Certifying the spin gap of a C₁₂H₁₂ non-Kekulé diradical with one square in the extended Hubbard model

The molecule is C₁₂H₁₂, with the SMILES [CH2]C([CH2])=C(C=C)C1=CC(C=C)=C1. Its 12 carbons, numbered in that order, have one π orbital each, and the 12 bonds are 1–2–3, 4–5–6, 7–8–9–10–11, 2–4, 4–7, 7–12 and 9–12. The Hamiltonian is H = −t Σ hᵢⱼ + U Σ nᵢ↑nᵢ↓ + V Σ (nᵢ − 1)(nⱼ − 1), where hᵢⱼ = Σσ (c†ᵢσ cⱼσ + h.c.) hops along a bond. Here t = 1, U = 6 and V = 1.5 on the bonds, so energies are in units of t.

For 12 π electrons in this finite lattice model, E(S) is the lowest energy with total spin S. Which spin lies lowest, and by how much?

Bounds are rounded outwards (lower ones down, upper ones up). Gaps and ratios come from the rounded numbers.

The Hückel levels are ±2.372, ±1.883, ±1.241, ±1.085, ±0.333 and 0 (twice), so 12 free electrons leave an open shell, with two in the two orbitals at 0. That level is spanned by |1⟩ − |3⟩ and |8⟩ − |12⟩, which share no atom. Atoms 1, 3, 4, 6, 8, 10 and 12 form one sublattice, against five in the other, so Ovchinnikov's rule suggests S = 1. The table has the first four of the seven possible spins.

S | multiplets | free electrons | E(S) ≤ (Lanczos vector)
0 | 226,512 | −13.83 | −5.749
1 | 382,239 | −13.83 | −5.854
2 | 196,625 | −13.16 | −5.474
3 | 44,044 | −10.99 | −4.551

The trial states suggest Δ = E(0) − E(1) ≈ 0.105, but a positive lower bound on Δ needs a lower bound on E(0) above −5.854. We minimize ⟨H⟩ over moments for which ⟨A†B⟩ is a positive semidefinite matrix, and verify the dual solution in interval arithmetic. The sector enters as ⟨A†Z⟩ = 0 for Z = Σnᵢ − 12 and the total Sᶻ − S and S⁺, which annihilate a multiplet's top state. Moments are averaged over particle–hole conjugation and the four permutations of the atoms that preserve H. Rung 0 draws A and B from 1, cᵢσ, nᵢ, nᵢ↑nᵢ↓, cᵢ↑cᵢ↓ and the spins Sᵢ, and each later rung adds a family, all together with adjoints, spin-rotated images and i ↔ j.

rung | added | moments | seconds | E(0) ≥ | E(1) ≥ | Δ ≥ | Δ ≤
0 | – | 223 and 394 | 0.4 | −13.828 | −13.828 | −7.974 | 8.079
1 | nᵢ↓cᵢ↑ on the 12 atoms | 290 and 533 | 0.5 | −8.812 | −8.643 | −2.958 | 2.894
2 | Sᶻᵢcⱼ↑ + S⁻ᵢcⱼ↓ on the 12 bonds | 508 and 1002 | 1.8 | −8.163 | −8.092 | −2.309 | 2.343
3 | nᵢcⱼ↑ on the 12 bonds | 838 and 1683 | 6.5 | −6.516 | −6.425 | −0.662 | 0.676
4 | c†ⱼ↓cᵢ↑cᵢ↓ on the 12 bonds | 1280 and 2585 | 15 | −6.363 | −6.277 | −0.509 | 0.528
5 | Sᶻᵢcₖ↑ + S⁻ᵢcₖ↓ on the 14 pairs i, k two bonds apart | 1916 and 3981 | 42 | −6.132 | −6.118 | −0.278 | 0.369

No rung proves Δ > 0: the last leaves 0.383 between the bounds on E(0), which is 3.6 times the expected gap. The differences of each rung's two lower bounds, −0.169, −0.071, −0.091, −0.086 and −0.014 from rung 1 on, are only estimates, and rungs 1, 2, 3, 4 and 5 have the sign opposite to the trial states'.

Fixing Sᶻ = 0 alone could never prove this order, since the triplet has such a component too. At rung 3 the bound with no condition on the spin is −6.575, against −6.516 for S = 0.

Some uncertified moments at rung 5, beside the symmetry-averaged trial states', are:

moment | S = 0, optimum | S = 0, trial | S = 1, optimum | S = 1, trial
⟨Sᶻ₁⟩ | 0.000 | 0.000 | 0.327 | 0.353
⟨Sᶻ₂⟩ | 0.000 | 0.000 | −0.128 | −0.163
⟨Sᶻ₄⟩ | 0.000 | 0.000 | 0.132 | 0.218
⟨Sᶻ₅⟩ | 0.000 | 0.000 | −0.058 | −0.104
⟨Sᶻ₆⟩ | 0.000 | 0.000 | 0.134 | 0.173
⟨Sᶻ₇⟩ | 0.000 | 0.000 | −0.070 | −0.145
⟨Sᶻ₈⟩ | 0.000 | 0.000 | 0.179 | 0.229
⟨Sᶻ₉⟩ | 0.000 | 0.000 | −0.044 | −0.125
⟨h₁₂⟩ | 0.887 | 0.944 | 0.889 | 0.905
⟨h₂₄⟩ | 0.684 | 0.420 | 0.686 | 0.628
⟨h₄₅⟩ | 0.780 | 0.713 | 0.772 | 0.689
⟨h₄₇⟩ | 0.923 | 0.996 | 0.884 | 0.839
⟨h₅₆⟩ | 1.117 | 1.153 | 1.124 | 1.174
⟨h₇₈⟩ | 0.715 | 0.613 | 0.729 | 0.682
⟨h₈₉⟩ | 0.804 | 0.796 | 0.789 | 0.767
⟨h₉,₁₀⟩ | 0.694 | 0.629 | 0.707 | 0.635
electrons per orbital at −1.085 | 1.651 | 1.631 | 1.651 | 1.638
electrons per orbital at −0.333 | 1.354 | 1.389 | 1.323 | 1.314
electrons per orbital at 0.000 | 1.000 | 1.000 | 1.000 | 1.000
electrons per orbital at 0.333 | 0.646 | 0.611 | 0.677 | 0.686

For other values of V the first rungs give these lower bounds on Δ.

V | E(1) ≤ | E(0) ≤ | difference | rung 1 | rung 2 | rung 3 | rung 4
0 | −4.806 | −4.700 | 0.106 | −1.291 | −0.464 | −0.445 | −0.389
0.75 | −5.282 | −5.176 | 0.106 | −1.969 | −1.181 | −0.505 | −0.412
3 | −7.693 | −7.513 | 0.180 | −7.216 | −6.630 | −2.019 | −1.814
6 | −31.969 | −31.968 | 0.001 | −6.248 | −5.865 | −2.296 | −2.158